Torsional levels of 1-fluoro-2-iodoethane

Let φ be the I–C–C–F dihedral angle of 1-fluoro-2-iodoethane (SMILES FCCI). In cm⁻¹, on 2π-periodic functions,

H = −(d/dφ)F(d/dφ) + V, F = 1.33 + 0.35 cos φ + 0.34 cos 2φ + 0.14 cos 3φ + 0.07 cos 4φ,
V = 1105 + 431 cos φ + 122 cos 2φ + 811 cos 3φ + 15 cos 4φ.

V was fitted to MP2/def2-TZVPP energies along a relaxed scan (rms error 5 cm⁻¹), and F to the inverse reduced moment of inertia; the rounded numbers define H. Let E₀ < E₁ < … be the levels whose states are even in φ. Bound the ground level E₀ and the spacings above it, and find what they prove about the shape of 1-fluoro-2-iodoethane. All claims are about this model, not about experiment.

Bounds, including derived ones, the tabulated min U and any figure marked "at least", are rounded outwards (lower ones down, upper ones up). Percentages come from the printed numbers.

Between 0° and 180°, V peaks at 0° (2484.0) and 118° (1635.4). The well at 64° has V = 421.904 and V″ = 7299.68, so its harmonic quantum is √(2·1.11919·7299.68) = 127.826 and its harmonic ground level 485.817. The well at 180° has V = 0.000 and V″ = 7002.00, so its harmonic quantum is √(2·1.25000·7002.00) = 132.306 and its harmonic ground level 66.153.

For any S(φ), Barta's inequality with exp S gives E₀ ≥ min U, where U = V − (FS′)′ − FS′². A cosine series S makes U a polynomial in cos φ, whose minimum is checked by Sturm's theorem.

S = −20.7 cos φ gives U ≈ 856.5 + 384.5 cos φ + 337.3 cos 2φ + 810.1 cos 3φ + 30.6 cos 4φ + 11.4 cos 5φ + 7.5 cos 6φ, with the minima 29.4 at 66° and 25.9 at 180°.

S = −27.67 cos φ + 6.09 cos 2φ gives a U with the minima 65.246 at 74° and 64.901 at 174°.

S = −15.2026 cos φ + 14.138 cos 2φ + 2.1816 cos 3φ gives a U with the minima 65.2072 at 46°, 65.2015 at 131° and 65.1371 at 175°.

cosines in S | best min U found | distance to the upper bound 65.165436, relative to the zero-point energy 65.2 | time
1 | 25.8 | 60% | 60 ms
2 | 64.90 | 0.41% | 100 ms
3 | 65.137 | 0.044% | 200 ms
4 | 65.165432 | 6.1×10⁻⁶% | 300 ms

Excited levels need another argument. Keep cos mφ for m ≤ M. Within the omitted waves H ≥ 1.05m², and only the first 4 of them couple back, so a finite matrix bounds every level from below. That floor passes E₂ only from m ≈ √(485.9/1.05) = 21.5. The upper ends are Ritz values, and the results after this table use M = 48. Rows that would repeat the one above are left out.

M | E₀ | E₂ | time
8 | [−165, 104] | [11, 704] | 8 ms
16 | [32, 67] | [162, 488] | 10 ms
24 | [65.1602, 65.1678] | [365, 486] | 20 ms
32 | [65.165434, 65.165436] | [485.873478, 485.873552] | 30 ms
40 | [65.165435, 65.165436] | [485.873536, 485.873537] | 40 ms

In this table Barta's bound with 4 cosines is passed at M = 32. The lowest harmonic level, 66.153, is too high by at least 0.98.

With E₁ in [320.3048, 320.3049], the spacing E₁ − E₀ is 255.13 to 255.14. The same truncation works in the other sector, where the bounds are subtracted before rounding. Among sin mφ, the lowest level is 129.17 to 129.18 above E₀. E₀ is about 1570.2 below the lowest peak, at 118°.

Which levels belong to the well at 64°? A Ritz vector's residual, over the certified distance to the neighbouring levels, bounds the error in any probability (Davis–Kahan), here by 7×10⁻⁷. The weights from 0° to 118°, with its symmetric images, are:

level | energy | weight
E₀ | [65.165435, 65.165436] | ≤ 0.001
E₁ | [320.3048, 320.3049] | ≤ 0.001
E₂ | [485.873536, 485.873537] | ≥ 0.999

So E₂ is the first of these levels to lie mostly in that range, and it is below the well's rim, 1635.4. That conformer of 1-fluoro-2-iodoethane is 420.70 to 420.71 cm⁻¹ above the ground level. Against the well at 180°, the minima alone would say 421.90, and the harmonic levels 419.66.

Gaps and ratios use the printed bounds unless stated. Intermediate decimals and uncertified values are each rounded from full precision.